The best shape of cluster for the Hubbard model on a branched chain with five sites per cell at n = 1

Spin-½ electrons move on an infinite one-dimensional lattice with sites A, B, C, D and E in each cell. Each cell's bonds, with the far end's cell offset in brackets, are of three types:
  α: A–C, A–D
  β: B–E
  γ: D–E, E–C(1)
Coordination numbers are 2 for A, C and D, 1 for B, and 3 for E.

  H = −Σ_bonds t T_ij + Σ_sites (U/2) q_i²,

with T_ij = Σ_σ (c†_iσ c_jσ + h.c.) and q_i = n_i − 1. Here t = 1 and U = 4. There is n = 1 electron per site, and e is the ground-state energy per site.

Which of these clusters of six sites gives the highest lower bound on e? Sites are named by position, so B1 is site B of cell 1.
  (a) B0 E0 A1 C1 D1 E1
  (b) A0 B0 C0 D0 E0 C1
  (c) A0 B0 D0 E0 A1 C1

Bounds are rounded outwards (lower ones down, upper ones up). Gaps come from the printed numbers.

Averaging a ground state over the lattice's symmetries keeps its energy and gives equivalent terms equal means. The equivalent sites are C ~ D. So if a cluster operator h has the same total coefficient, for each type of term, as one cell of H, then 5e = ⟨h⟩, which is at least the lowest level λ of h over all sectors of particle number and Sᶻ. Particle–hole symmetry makes a chemical potential unnecessary. A cluster's means refer to the lowest state of h, or to a mixture if there are several. A cell has two α bonds, one β bond and two γ bonds, so with the sites numbered as listed, equal weights are:
cluster | bonds | shape | weight of a bond (α, β, γ) | of a site (A, B, C, E)
(a) | α 34 35, β 12, γ 24 56 | path | 1, 1, 1 | 1, 1, 1, 1/2
(b) | α 13 14, β 25, γ 45 56 | tree | 1, 1, 1 | 1, 1, 2/3, 1
(c) | α 13 56, β 24, γ 34 46 | tree | 1, 1, 1 | 1/2, 1, 1, 1

Upper bounds come from trial states. Uncorrelated sites, filled at random so as to minimize just the on-site terms, have energy 0. A Hartree–Fock state (local spins up to 0.44, a net spin of 0.10 per site) gives e ≤ −0.4631. Matrix-product states of bond dimension 16 and 40 give e ≤ −0.5514 and −0.5517, the last with Sᶻ = 1/2 per cell. A gap is the distance from a lower bound to −0.5517, relative to the energy 0.5517 gained over the uncorrelated sites.

N lists the particle numbers in one optimal mixture, with uncertified probabilities.
cluster | equal weights | optimized weights | gap | N | seconds
(a) | −0.6988 | −0.6490 | 18% | 5 (0.04), 6 (0.92), 7 (0.04) | 0.2
(b) | −0.6263 | −0.5788 | 4.9% | 5 (0.02), 6 (0.96), 7 (0.02) | 0.3
(c) | −0.6846 | −0.6846 | 24% | 6 | 0.1

Cluster (b) is best either way. Reweighting helps (a) most, by 0.0498.

The weights of (a) round to
  h = −1.27 T_34 − 0.73 T_35 − T_12 − 1.74 T_24 − 0.26 T_56 + 2 q_3² + 2 q_1² + 3.08 q_4² + 0.92 q_5² + 2.13 q_2² − 0.13 q_6².
With 0, 1, 2, … electrons the lowest levels are about 10.00, 5.09, 1.46, −0.80, −2.41, −3.245, −3.245, −3.245, −2.41, −0.80, 1.46, 5.09, 10.00. The proved minimum gives e ≥ −3.2451/5 ≥ −0.6491. A separate certificate, not shown, has less rounded coefficients, and its own minimum over all particle numbers gives −0.6490.

For (b), h is the sum over rows of the coefficient times the average of the operators.
operators | equal share | mean at equal shares (uncertified) | optimized coefficient, rounded
T_ij on α bonds, total −2:
  T_13 | 1/2 | 1.27 | −0.61
  T_14 | 1/2 | 0.97 | −1.39
T_ij on γ bonds, total −2:
  T_45 | 1/2 | 0.87 | −1.43
  T_56 | 1/2 | 1.08 | −0.57
q_i² on C and D, total 4:
  q_3² | 1/3 | 0.17 | 0.02
  q_4² | 1/3 | 0.22 | 4.05
  q_6² | 1/3 | 0.15 | −0.07
The terms that leave no choice add −T_25 + 2 q_1² + 2 q_2² + 2 q_5².
The levels are about 10.00, 4.67, 1.11, −1.15, −2.75, −2.894, −2.894, −2.894, −2.75, −1.15, 1.11, 4.67, 10.00. The proved minimum gives e ≥ −2.8937/5 ≥ −0.5788. Equal weights let ⟨T_13⟩ exceed ⟨T_14⟩ by 0.30, and the optimum brings both to about 1.07.

The gap 0.0271 of (b) splits among the terms of H by the difference of their uncertified means:
term | coefficient per site | mean in the bound | in the best trial state | part of the gap
T_ij on α bonds | −0.4 | 1.0699 | 1.0120 | 0.0232
T_ij on β bonds | −0.2 | 0.9499 | 1.0536 | −0.0207
T_ij on γ bonds | −0.4 | 0.8992 | 0.7863 | 0.0452
q_i² on A | 0.4 | 0.2309 | 0.2070 | −0.0096
q_i² on B | 0.4 | 0.1171 | 0.1229 | 0.0023
q_i² on C and D | 0.8 | 0.1921 | 0.1863 | −0.0046
q_i² on E | 0.4 | 0.2650 | 0.2432 | −0.0087

Two shapes can share H, each adding its own λ. Pairing (b) with (a) or (c) gains nothing at this precision.

Result: −0.5788 ≤ e ≤ −0.5517, a gap of 4.9%. The lower bound comes from cluster (b), as worked above. The best mean-field energy found, −0.4631, is too high by 0.0886 to 0.1157.

With U tripled, the optimized bounds become (a) −0.2652, (b) −0.2244 and (c) −0.2806, so the lead is unchanged.